Raising a lower bound with batches of operators: 6 electrons in 5 orbitals of silanethione with the three bonds at Si in one plane

Silanethione (H₂SSi, SMILES S=[SiH2]), with the three bonds at Si in one plane. Its heavy atoms lie in the xy plane. Bond lengths in Å: S–Si 1.98; Si–H3 1.45. We keep 6 electrons in 5 atom-centred combinations of RHF/6-31G orbitals, and freeze the other 26. They are 1 = sp(Si→H3), 2 = s(H3), 3 = p(S), 4 = p(Si), 5 = p′(S).

Let a_p and b_p remove an up and a down electron from orbital p, and E_pq = a_p†a_q + b_p†b_q. Then H = Σ h_pq E_pq + ½ Σ (pq|rs) (E_pq E_rs − δ_qr E_ps) is defined by these rounded integrals, with h_pq = h_qp and (pq|rs) = (qp|rs) = (rs|pq). Any others are set to zero. That can drop small repulsion integrals, apart from their mean field, which we add to h. With that and the rounding, this H is only a model of the active space. Energies are in millihartree.
h11 = −1711, h22 = −1679, h33 = −1893, h44 = −1596, h55 = −1886, h12 = −315, h15 = 70, h25 = −17, h34 = −73
(11|11) = 480, (11|22) = 392, (11|33) = 216, (11|44) = 376, (11|55) = 223, (22|22) = 805, (22|33) = 166, (22|44) = 282, (22|55) = 173, (33|33) = 479, (33|44) = 224, (33|55) = 415, (44|44) = 383, (44|55) = 222, (55|55) = 456
(12|12) = 12, (14|14) = 48, (15|15) = 4, (24|24) = 3, (34|34) = 3, (35|35) = 26
(11|12) = 20, (11|15) = 9, (11|34) = −4, (22|12) = 12, (22|15) = 12, (22|25) = −15, (22|34) = −5, (33|12) = −7, (33|15) = −2, (33|25) = −6, (33|34) = −2, (44|12) = 2, (44|15) = 3, (44|25) = 2, (55|12) = −7, (55|15) = −2, (55|25) = −7
(12|15) = 2, (13|14) = −4, (14|24) = 3, (14|35) = −3, (14|45) = 3, (15|34) = −2

E₀ is the lowest energy of this finite-basis H for 6 electrons with total spin 0. ⟨H⟩ is linear in the moments γ_pq = ⟨E_pq⟩ and Γ(pq|rs) = ⟨E_pq E_rs⟩ − δ_qr γ_ps, the spin-free one- and two-electron reduced density matrices (RDMs). As H is real, we can take the state to be real, with γ_pq = γ_qp and Γ(pq|rs) = Γ(rs|pq) = Γ(qp|sr). Minimizing ⟨H⟩ over all values of the moments that meet a chosen set of necessary conditions is a semidefinite program, and gives a lower bound (the variational 2-RDM method, or bootstrap).

Our operators are the excitations E_pq, the triplet excitations M_pq = √6 b_p†a_q, the singlet pairs S_pq = b_q a_p + b_p a_q, the triplet pairs T_pq = √6 a_q a_p, the hole pairs S† and T†, and c_p = √2 a_p and c†. The square roots only clear fractions. Averaging a state over all directions of its spin leaves γ and Γ unchanged, so we always do so, for trial states too. Then γ and Γ determine the averages of our operators' products.

The N-representability conditions that we impose are:
- Sum rules, two for the number of electrons and one for the total spin: Σ γ_pp = 6, Σ_r Γ(pq|rr) = 5γ_pq and Σ_r Γ(pr|rq) = −γ_pq.
- Box bounds: 0 ≤ γ_pp ≤ 2, 0 ≤ Γ(pp|qq) ≤ 4, and any other γ is within ±1 and Γ within ±2.
- ⟨A†A⟩ ≥ 0 for each single operator A above.
- The square O†O has ⟨O†O⟩ ≥ 0 for every real combination O of the operators in a chosen basis, so that their moment matrix ⟨A†B⟩ is positive semidefinite. It has a block for each type of operator, and the constant 1 counts as type E. Complete blocks give the P (S, T), Q (S†, T†) and G (E, M) conditions.

This H is small enough to diagonalize, so we do that first. To make a trial state, we take the main kets of the exact lowest state, and optimize and round their amplitudes. This trial state, which we don't normalize, gives an upper bound. In its kets, pq creates the singlet pair a_p†b_q† + a_q†b_p†, and pp creates a_p†b_p†.
ψ = 50|12 33 55⟩ + 48|12 34 55⟩ + 43|22 33 55⟩ + 41|22 34 55⟩ + 40|11 33 55⟩ + 36|11 34 55⟩ + 15|11 25 33⟩ + 15|12 44 55⟩ + 14|22 44 55⟩ − 13|15 22 33⟩ + 11|11 44 55⟩ + 9|11 25 34⟩ − 8|15 22 34⟩ + 3|11 22 33⟩ + 3|14 23 55⟩ + 2|11 25 44⟩ − 2|15 22 44⟩ − 2|33 44 55⟩
Its energy is U ≈ −7181.869, and its correlation energy, counted from the determinant of its most occupied natural orbitals, is 33. The orbitals hold 0.99, 1.07, 1.34, 0.66 and 1.94 electrons. By the gap we mean U minus the lower bound, and by a gain or loss a rise or fall of the lower bound. We also solve with complete blocks beforehand, and use that bound and E₀ to judge our progress and decide when to stop.

We start with these operators in the basis:
Complete blocks: E, M, S, T
The bound is then −7188.67.

For a large molecule, one solve for each operator is too slow, so here we add batches of up to 4. A candidate is an operator or small group that would give its block a negative eigenvalue at the minimizer, and its square is that of the lowest eigenvector. In each round we shortlist up to 80 candidates, by cheap estimates that use ψ. Choices are made before rounding, and ties or very near ties are broken arbitrarily. Gains, losses and computed bounds follow from the rounded gaps, so a very small gain or loss shows as zero. Moments, matrix entries, weights and other diagnostics are each rounded from unrounded values, so they can disagree in the last digits, or show as zero when small. Numbers are computed in floating point unless they are called proved. Proved bounds are rounded outwards, and the windows between them come from the printed numbers, as do percentages. By the minimizer we mean the optimal moments, taken near their analytic centre if they aren't unique.

If a square averages to −v at the minimizer, forcing it up to zero should raise the bound by about kv²/2, where k is its stiffness. A new operator often gains more than that, since it allows other squares too. One extra solve gives the stiffness of every square: 1/k = gᵀ(∇²Φ)⁻¹g, where g is the gradient of that average with respect to the independent moments, and Φ = −μ Σ log det is the interior-point solver's barrier, summed over the blocks and scalar inequalities, at the central path's point with μ = gap/200.

Candidates can overlap, if they push the minimizer the same way. With C_ij = g_iᵀ(∇²Φ)⁻¹g_j, the overlap of two is C_ij/√(C_ii C_jj), and a batch's joint estimate is the maximum of w·v − wᵀCw/2 over weights w ≥ 0. We fill batches in several ways: by violation per operator, by estimate per operator, by whatever adds most to the joint estimate per operator, and by estimate within each of the two most promising blocks, if that gives a full batch that is new. To offset the factors √6, we divide the violations in blocks M, T and T† by 3 before comparing them. We then solve again for each batch and keep the best. The gains of single candidates and pairs are shown only for comparison, and the pairs are mostly those with the lowest and highest overlaps.

The dual solution is a certificate: it writes ⟨H⟩ as the bound plus nonnegative terms, such as weighted squares. A term's slack is its value in ψ, so the slacks add up to the gap and show where the bound, or ψ, falls short. In a tight certificate, an operator's square can therefore have a large weight only if the operator nearly annihilates ψ. A certificate's split into squares isn't unique, so squares that we quote in different places can come from different splits.

Round 1. The gap is 6.80.
Slack in each block or other part of the certificate, leaving out any that rounds to zero: single operators 0.1, E 4.5, M 1.2, S 1.0.
Terms with most slack, taking at most one from each block: the square of E22 + 0.86 E11 + 0.34 E44 − 2.22 + … with weight 369 has 1.8; the square of S44 − 0.68 S34 + 0.53 S22 − 0.5 S12 + … with weight 20 has 1.0; the square of M53 − 0.56 M54 − 0.3 M35 − 0.3 M13 + … with weight 15 has 0.5.
The off-diagonal moments that lower the minimizer's energy most, relative to ψ, are Γ(14|14) = −0.06 (−0.01 in ψ; coefficient 48 in ⟨H⟩, counting every term with this moment), γ15 = −0.243 (−0.230 in ψ; coefficient 140 in ⟨H⟩), Γ(35|35) = −0.033 (0.000 in ψ; coefficient 26 in ⟨H⟩) and γ25 = 0.231 (0.217 in ψ; coefficient −34 in ⟨H⟩).
The candidates in any of the batches:
add | lowest eigenvector of the enlarged matrix | eigenvalue −v | eigenvector's square in ψ | k | kv²/2 | gain
S33†, S34†, S55† | 0.7 S33† + 0.7 S55† + 0.2 S34† | −0.063 | 0.0018 | 460 | 0.91 | 0.60
T14†, T35†, T45† | 0.7 T35† + 0.7 T45† + 0.1 T14† | −0.035 | 0.0017 | 2100 | 1.3 | 1.66
Some pairs of them:
one | other | overlap | gain from both
S33†, S34†, S55† | T14†, T35†, T45† | 0.31 | 2.27
The batches:
filled by | candidates | sum of estimates | joint estimate | gain
most violated | S33†, S34†, S55† | 0.91 | 0.93 | 0.60
highest estimates | T14†, T35†, T45† | 1.3 | 1.3 | 1.66
best joint estimate | T14†, T35†, T45† | 1.3 | 1.3 | 1.66
We keep T14†, T35† and T45†. To see why T45† and T14† go together, note that T45†|11 25 33⟩ = −T14†|12 33 55⟩. These kets have amplitudes 15 and 50 in ψ, so they cancel in T45† + 0.3 T14†. Its square averages to 0.013 in ψ, against 0.13 for T45† alone. The new certificate has T14† in the square of T45† + 0.7 T35† + 0.18 T14†, with weight 61, and its cross terms with T14† supply 67 of the coefficient 140 of γ15 in ⟨H⟩.

Round 2. The gap is 5.14.
The candidates in any of the batches:
add | eigenvector | −v | in ψ | k | kv²/2 | gain
S33†, S34†, S55† | 0.7 S33† + 0.7 S55† + 0.2 S34† | −0.053 | 0.0020 | 510 | 0.72 | 0.61
T13† | 0.7 T45† − 0.6 T35† − 0.4 T13† + 0.03 T14† | −0.012 | 0.0025 | 3900 | 0.28 | 0.44
Some pairs of them:
one | other | overlap | gain from both
S33†, S34†, S55† | T13† | −0.05 | 1.03
The batches:
filled by | candidates | sum of estimates | joint estimate | gain
most violated | S33†, S34†, S55†; T13† | 1.00 | 1.0 | 1.03
highest estimates | T13†; S33†, S34†, S55† | 1.00 | 1.0 | 1.03
best joint estimate | T13†; S33†, S34†, S55† | 1.00 | 1.0 | 1.03
We keep S33†, S34†, S55† and T13†. Note that S33†|12 44 55⟩ = −S34†|12 34 55⟩. These kets have amplitudes 15 and 48 in ψ, so they cancel in S33† + 0.31 S34†. Its square averages to 0.0006 in ψ, against 0.12 for S33† alone. The new certificate has S34† in the square of S55† + 0.93 S33† + 0.28 S34†, with weight 5.9.

Round 3. The gap is 4.11.
Slack by part: single operators 0.20, E 2.45, M 0.69, S 0.54, S† 0.04, T† 0.19.
Terms with most slack: the square of E41 + 0.69 E32 + 0.59 E24 − 0.58 E42 + … with weight 30 has 1.1; the square of S44 − 0.6 S34 + 0.26 S11 + 0.24 S33 + … with weight 24 has 0.5.
The candidates in any of the batches:
add | eigenvector | −v | in ψ | k | kv²/2 | gain
S11†, S12† | 0.6 S11† + 0.5 S33† + 0.5 S12† + 0.3 S55† + … | −0.029 | 0.0043 | 190 | 0.08 | 0.50
S11†, S12†, S44† | 0.6 S11† + 0.5 S12† + 0.4 S34† + 0.3 S44† + … | −0.043 | 0.0059 | 240 | 0.22 | 0.97
S15† | 0.9 S33† + 0.3 S34† − 0.1 S15† + 0.08 S55† | −0.00071 | 0.00091 | 2900 | <0.01 | 0.01
S44† | 0.6 S34† + 0.6 S33† + 0.4 S44† − 0.3 S55† | −0.0047 | 0.0019 | 890 | 0.01 | 0.02
T12†, T34† | 0.8 T34† − 0.5 T12† | −0.0069 | 0.0011 | 2600 | 0.06 | 0.09
T23† | 0.9 T45† − 0.3 T35† − 0.2 T13† + 0.06 T23† + … | −0.00014 | 0.0018 | 52000 | <0.01 | 0.01
T24† | 0.7 T35† − 0.4 T45† + 0.4 T13† − 0.3 T24† + … | −0.0040 | 0.0059 | 3100 | 0.02 | 0.08
Some pairs of them:
one | other | overlap | gain from both
S11†, S12†, S44† | T12†, T34† | −0.44 | 1.19
S15† | S44† | 0.26 | 0.02
S15† | T23† | 0.12 | 0.01
T23† | T24† | −0.48 | 0.13
The batches:
filled by | candidates | sum of estimates | joint estimate | gain
most violated | S11†, S12†; S44†; T24† | 0.11 | 0.12 | 0.98
highest estimates | S11†, S12†, S44†; T24† | 0.24 | 0.25 | 0.98
best joint estimate | S11†, S12†, S44†; T24† | 0.24 | 0.25 | 0.98
block S† only | S11†, S12†, S44†; S15† | 0.22 | 0.23 | 1.24
block T† only | T12†, T34†; T24†; T23† | 0.08 | 0.11 | 0.23
We keep S11†, S12†, S15† and S44†. The operator S44† + 1.5 S34† puts an electron into the bonding combination of p(Si) and p(S), φ4 + 1.5φ3 (where φ_p is orbital p), which already holds 1.92 electrons. So its square averages to only 0.21 in ψ, against 1.5 for S44† alone. The new certificate has S44† in the square of S11† + 0.94 S12† + 0.54 S33† + 0.33 S34† + 0.22 S44† + …, with weight 28, and its cross terms with S44† supply 25 of the coefficient 48 of Γ(14|14) in ⟨H⟩.

Round 4. The gap is 2.872.
Slack by part: single operators 0.26, E 1.30, M 0.54, S 0.08, S† 0.45, T 0.05, T† 0.19.
Terms with most slack: the square of E22 + 0.38 E11 + 0.28 E44 − 1.68 + … with weight 434 has 0.5; the square of S11† + 0.95 S12† + 0.39 S15† + 0.16 S55† + … with weight 66 has 0.44.
Off the diagonal, the energy is lowered most by γ15 = −0.241 (−0.230 in ψ; coefficient 140 in ⟨H⟩), Γ(14|41) = −0.384 (−0.353 in ψ; coefficient 48 in ⟨H⟩), Γ(14|14) = −0.029 (−0.006 in ψ; coefficient 48 in ⟨H⟩) and Γ(15|22) = −0.348 (−0.331 in ψ; coefficient 24 in ⟨H⟩).
The candidates in any of the batches:
add | eigenvector | −v | in ψ | k | kv²/2 | gain
S22† | 0.7 S22† + 0.5 S55† + 0.4 S12† + 0.3 S33† + … | −0.018 | 0.0036 | 410 | 0.066 | 0.537
S25† | 0.5 S11† + 0.4 S25† + 0.4 S12† − 0.4 S33† + … | −0.0016 | 0.0018 | 5400 | 0.007 | 0.036
T12†, T34† | 0.8 T34† − 0.6 T12† | −0.010 | 0.0011 | 2700 | 0.14 | 0.191
T15†, T25† | 0.8 T15† − 0.6 T25† | −0.0040 | 0 | 1400 | 0.011 | 0.014
T23† | T45† − 0.1 T13† + 0.1 T14† + 0.1 T23† + … | −0.00048 | 0.0018 | 29000 | 0.003 | 0.014
Some pairs of them:
one | other | overlap | gain from both
S22† | T15†, T25† | 0.29 | 0.545
S25† | T12†, T34† | 0.02 | 0.223
S25† | T23† | −0.16 | 0.051
The batches:
filled by | candidates | sum of estimates | joint estimate | gain
most violated | S22†; T12†, T34†; S25† | 0.213 | 0.22 | 0.713
highest estimates | T12†, T34†; S22†; S25† | 0.213 | 0.22 | 0.713
best joint estimate | T12†, T34†; S22†; T23† | 0.209 | 0.22 | 0.693
block T† only | T12†, T34†; T15†, T25† | 0.151 | 0.15 | 0.270
We keep S22†, S25†, T12† and T34†. The operator S22† + S12† puts an electron into the bonding combination of s(H3) and sp(Si→H3), φ2 + φ1, which already holds 1.98 electrons. So its square averages to only 0.054 in ψ, against 0.68 for S22† alone. The new certificate has S22† in the square of S22† + 0.56 S12† − 0.19 S15† − 0.18 S11† + …, with weight 115, and its cross terms with S22† supply −258 of the coefficient −630 of γ12 in ⟨H⟩.

With 15 operators added, the bound is −7184.028 and the gap is 2.159. We stop here, because little is left to gain in this way.

To judge what completing one block would gain, we can add up kv²/2 over the negative eigenvectors that it would have at the last minimizer:
block | lowest eigenvalue | Σ kv²/2 | gain
S† | −0.0054 | 0.069 | 0.179
T† | −0.0049 | 0.038 | 0.101
Completing every block, which gives all of P, Q and G, would leave a gap of 1.844. Adding the T1 and T2 conditions as well, ⟨O†O + OO†⟩ ≥ 0 for every cubic O, would leave 0.394.

Call an orbital full if it holds over 1.5 electrons in ψ, empty if under 0.5, and otherwise half-full. This is what the bound loses when a whole class of operators is taken out of the basis, leaving aside the constant and any linear operators:
block | takes electrons from | puts them into | operators | loss
E | half-full | half-full | 16 | 7.79
E | full | half-full | 4 | 1.33
E | half-full | full | 4 | 2.04
E | full | full | 1 | 0.000
M | half-full | half-full | 16 | 3.82
M | full | half-full | 4 | 0.101
M | half-full | full | 4 | 1.38
M | full | full | 1 | 0.000
S | half-full, half-full | – | 10 | 0.740
S | full, half-full | – | 4 | 0.224
S | full, full | – | 1 | 0.073
S† | – | half-full, half-full | 6 | 2.40
S† | – | full, half-full | 2 | 0.234
S† | – | full, full | 1 | 0.449
T | half-full, half-full | – | 6 | 0.000
T | full, half-full | – | 4 | 0.000
T† | – | half-full, half-full | 4 | 1.36
T† | – | full, half-full | 2 | 1.57

The sum-of-squares certificate for the conditions that we chose, rounded to rational numbers and verified in exact arithmetic, proves E₀ ≥ −7184.028. These are some of its main squares:
weight | operator | slack
162 | E22 + 0.68 E44 + 0.6 E11 − 2.33 + … | 0.19
115 | S22† + 0.56 S12† − 0.19 S15† − 0.18 S11† + … | 0.13
94 | E11 + 0.55 E44 + 0.39 E21 − 1.37 + … | 0.07
53 | S12 − 0.86 S22 − 0.34 S11 + 0.24 S25 + … | 0.08
49 | S11† + 0.89 S12† + 0.29 S15† + 0.15 S25† + … | 0.10
25 | M12 + 0.75 M22 − 0.47 M11 − 0.46 M21 + … | 0.09
The sum E11 + E22 counts the electrons in sp(Si→H3) and s(H3) together, and that number fluctuates much less than its parts: its variance is 0.054 in ψ, against 0.40 for E22 alone.

With the trial state, we have proved −7184.028 ≤ E₀ ≤ −7181.868, a window of 2.160, or 6.5% of ψ's correlation energy. Our earlier diagonalization gave E₀ ≈ −7182.258, so the lower bound is off by 1.770 and the upper by 0.390.